Six quantum particles joined as a network of 8 bonds: bounds from springs

Six distinguishable particles of mass 1, except that number 6 has mass 10, move in the two-dimensional continuum at zero total momentum. They are bonded along 15, 16, 25, 26, 35, 36, 45, 46, and H = Σpᵢ²/2mᵢ + Σ_bonds v(r), with ħ = 1. Bound the ground-state energy E for v = ln r and v = r³.

Bounds are rounded outwards (lower ones down, upper ones up), and the constants in their formulas in the safe direction. Percentages come from the printed numbers.

If the kinetic energy is at least Σap², with each p conjugate to its bond, then E is at least the sum of the lowest levels e(a) of ap² + v. The naive split divides each particle's 1/2m equally among its bonds. Any springs kr²/2 on the bonds give a split that wastes nothing: if their ground state has ⟨r²⟩ = D on a bond, then a = kD²/2 and p = Σₗ⟨rₗ·r⟩pₗ/⟨r²⟩ (optimized Hall–Post). In the tables D, a and e are rounded down in turn, and sums count each bond of a row. For k = 1 the normal modes' z = ω² solve (z − 2)³(5z² − 32z + 30) = 0, and are 1.14, 2, 2, 2, 5.26, so Σω = ΣD ≈ 7.604.
bonds | naive a | D | a
15, 25, 35, 45 | 1/4 + 1/8 = 3/8 | 1.084377 | 0.587936
16, 26, 36, 46 | 1/4 + 1/80 = 21/80 | 0.816631 | 0.333443

For v = ln r, scaling gives e(a) ≥ 0.526508 + (ln a)/2. The best springs obey k ∝ 1/D, solved by iteration (0.05 s) and rounded.
bond | naive e | e at k = 1 | tuned k | D | a | e
15 (×4) | 0.0360 | 0.2609 | 0.7 | 1.2359 | 0.5346 | 0.2133
16 (×4) | −0.1423 | −0.0227 | 1 | 0.8626 | 0.3720 | 0.0320
Summing over bonds gives E ≥ −0.4252 (naive), 0.9528 (k = 1) and 0.9812 (tuned k). Parabolas α + 1.34 kr²/2 that touch v lie above it, so envelope theory gives Σα + Σω ≤ −4.4573 + 6.9114 × √1.34, and E ≤ 3.5433. A Gaussian with variances sD has ⟨H⟩ ≤ 1.7279/s + 4 ln s + 0.59195, so E ≤ 1.2344 at s = 0.432. Write it as exp(−ρ²/4s). Any function of this hyperradius ρ sees at most −0.69116∇² + 8 ln ρ − 8.2051 in 10 dimensions, the operator that reproduces those terms, so E ≤ 1.1699. A sum of 50 Gaussians reaches 1.0672 (12 s).
Thus 0.9812 ≤ E ≤ 1.0672. Relative to ⟨T⟩ = 4, the three splits fall short by 37%, 2.9% and 2.2%, and the envelope misses by 62%. Tuning the springs closes 25% of the gap left at k = 1.

For v = r³, scaling gives e(a) ≥ 2.18746 a^(3/5). The best springs obey k ∝ √D, solved by iteration (0.06 s) and rounded.
bond | naive e | e at k = 1 | tuned k | D | a | e
15 (×4) | 1.214 | 1.5905 | 1 | 1.101448 | 0.606593 | 1.6206
16 (×4) | 0.980 | 1.1317 | 0.88 | 0.851743 | 0.319205 | 1.1025
Summing over bonds gives E ≥ 8.776 (naive), 10.8888 (k = 1) and 10.8924 (tuned k). Parabolas α + 2.5 kr²/2 that touch v lie below it, so envelope theory gives Σα + Σω ≥ −1.947 + 7.403 × √2.5, and E ≥ 9.758. A Gaussian with variances sD has ⟨H⟩ ≤ 1.8510/s + 29.208 s^(3/2), so E ≤ 10.938 at s = 0.282. Functions of its hyperradius see at most −0.74040∇² + 0.86090 ρ³ in 10 dimensions, so E ≤ 10.923. A sum of 50 Gaussians reaches 10.905 (8.1 s).
Thus 10.8924 ≤ E ≤ 10.905. Relative to the best upper bound, the three splits fall short by 20%, 0.15% and 0.12%, and the envelope misses by 11%. Tuning the springs closes 22% of the gap left at k = 1.